A moment hierarchy for spins 1 and 5/2 on a three-armed dendrimer

Sites 1, 5…10 have spin s = 5/2; sites 2, 3, 4 have spin s = 1. H = Σ J Sᵢ·Sⱼ over 9 bonds:
J = 2 on 1–2, 1–3, 1–4
J = 1 on 2–5, 2–6, 3–7, 3–8, 4–9, 4–10
It has 7,558,272 states and 48 site symmetries. Enclose its ground-state energy E₀.

Bounds, including those in the coupled state's steps, are rounded outwards (lower ones down, upper ones up). Gaps and percentages come from the printed bounds.

Luttinger–Tisza. As a matrix, J + diag(μ) ⪰ 0 for μ = 2.87 on {1}, 8.37 on {2,3,4} and 0.48 on {5…10}. Then H + ½Σ μSᵢ² is a sum of squares, and E₀ ≥ −½Σ μ s(s+1) = −½(2.87×8.75 + 3×8.37×2 + 6×0.48×8.75) ≥ −50.267. With s² instead, unentangled states have ⟨H⟩ ≥ −30.524.

Or split H into solvable pieces and their symmetry images, and add up the minima. S(A) sums the spins on the sites A:
  S₁·S(2,3,4) ≥ −(5/2)×(3 + 1) = −10
  S₂·S(1,5,6) ≥ −1×(15/2 + 1) = −8.5; likewise S₃·S(1,7,8) and S₄·S(1,9,10)
Pairs in several pieces get their full J: 2×1 = 2 on 1–2 (and pairs equivalent by symmetry). So E₀ ≥ −10 − 3×8.5 = −35.5. Luttinger–Tisza's optimum would make S₂·S(1,5,6) ≈ −12.5, below its minimum.

From above, couple spins of sizes a and b to c (a ⊗ b → c), step by step. In a coupled state Sᵢ acts as gᵢS(A) (projection theorem), with g = 1 at first. Joining A to B adds the energy K times the product S(A)·S(B), where K = Σ J gᵢgⱼ over the bonds between them:
  Align S(1,7,8) to 15/2: g = 1/3.
  Align S(5,6) to 5: g = 1/2.
  Align S(9,10) to 5: g = 1/2.
  S(1,7,8) with S₃, 15/2 ⊗ 1 → 13/2: product (48.75 − 63.75 − 2)/2 = −8.5, K = 2×(1/3) + 2×1×(1/3) = 4/3, energy −34/3; g scales by (63.75 − 8.5)/48.75 = 17/15 and −2/15.
  S(1,3,7,8) with S(9,10), 13/2 ⊗ 5 → 23/2: product (143.75 − 48.75 − 30)/2 = 32.5, K = 0, energy 0; g scales by (48.75 + 32.5)/143.75 = 13/23 and 10/23.
  S(1,3,7,8,9,10) with S₄, 23/2 ⊗ 1 → 21/2: product (120.75 − 143.75 − 2)/2 = −12.5, K = 2×(221/1035) + 2×1×(5/23) = 892/1035, energy −2230/207; g scales by (143.75 − 12.5)/120.75 = 25/23 and −2/23.
  S(1,3,4,7,8,9,10) with S(5,6), 21/2 ⊗ 5 → 31/2: product (255.75 − 120.75 − 30)/2 = 52.5, K = 0, energy 0; g scales by (120.75 + 52.5)/255.75 = 21/31 and 10/31.
  S(1,3…10) with S₂, 31/2 ⊗ 1 → 29/2: product (224.75 − 255.75 − 2)/2 = −16.5, K = 2×(7735/49197) + 2×1×(5/31) > 0.637030, energy < −10.5109.
So E₀ ≤ −34/3 − 2230/207 − 10.5109 < −32.617, with S = 29/2.

Matrix-product states of spin 29/2 keeping 10 and 18 multiplets (0.5 s) certify E₀ ≤ −33.9240 and −33.9240. From below, minimize ⟨H⟩ over moments that obey ⟨O†O⟩ ≥ 0 for O in a growing span of operators, and two commutator conditions that any ground state meets. Quadratics are Sᵢ·Sⱼ, Sᵢ×Sⱼ and the symmetric traceless tensors SᵢᵃSⱼᵇ (also with i = j). Gaps are relative to the best trial energy, −33.9240:
  the identity and the 10 spins, which is Luttinger–Tisza with the best μ (7 moments, <0.1 s): E₀ ≥ −50.200, gap 48%
  + quadratics on the 9 bonds (30 moments, <0.1 s): E₀ ≥ −35.235, gap 3.9%
  + quadratics on 21 pairs within distance 2 (64 moments, <0.1 s): E₀ ≥ −34.020, gap 0.28%
  + quadratics on all 45 pairs (86 moments, 0.1 s): E₀ ≥ −33.976, gap 0.15%
  + ⟨[H, Sᵢ·Sⱼ×Sₖ]⟩ = 0 (86 moments, <0.1 s): E₀ ≥ −33.974, gap 0.15%
  + ⟨[O†, [H, O]]⟩ ≥ 0 (86 moments, 0.3 s): E₀ ≥ −33.967, gap 0.13%
  + Sᵢ(Sⱼ·Sₖ) and Sᵢ·Sⱼ×Sₖ on connected sites (160 moments, 0.2 s): E₀ ≥ −33.9263, gap 0.0068%
So −3.39263 ≤ E₀/10 ≤ −3.39240. Entanglement gains at least −30.524 + 33.924 = 3.4, and the enclosure's width, 0.0023, is 0.068% of that.

The quadratics gain 16.224 in reaching −33.976. That bound falls to −35.417 (9% of the gain lost) without Sᵢ·Sⱼ, falls to −41.963 (49% of the gain lost) without Sᵢ×Sⱼ and barely changes without the tensors.

Uncertified mean ⟨Sᵢ·Sⱼ⟩ in the last relaxation (trial state in brackets):
  distance 1: −2.96 (−2.96) on 3 pairs like 1–2, −2.70 (−2.70) on 6 pairs like 2–5
  distance 2: 5.90 (5.90) on 6 pairs like 1–5, 0.92 (0.92) on 3 pairs like 2–3, 6.25 (6.25) on 3 pairs like 5–6
  distance 3: −2.24 (−2.24) on 12 pairs like 2–7
  distance 4: 6.15 (6.15) on 12 pairs like 5–7
The pieces' gap of 4.6% arises as the trial state's unrounded correlations give S₁·S(2,3,4) ≈ −8.9 against −10 and S₂·S(1,5,6) ≈ −8.35 against −8.5.

With ⟨H⟩ at most the trial energy, quadratics and commutators certify that in any ground state ⟨Sᵢ·Sⱼ⟩, averaged over the 6 pairs like 2–5, is in [−2.72, −2.67], below the unentangled limit −2.5. Likewise 221.7 ≤ S(S+1) ≤ 225.1, so the total spin is 29/2. As no loop is frustrated, Lieb–Mattis agrees.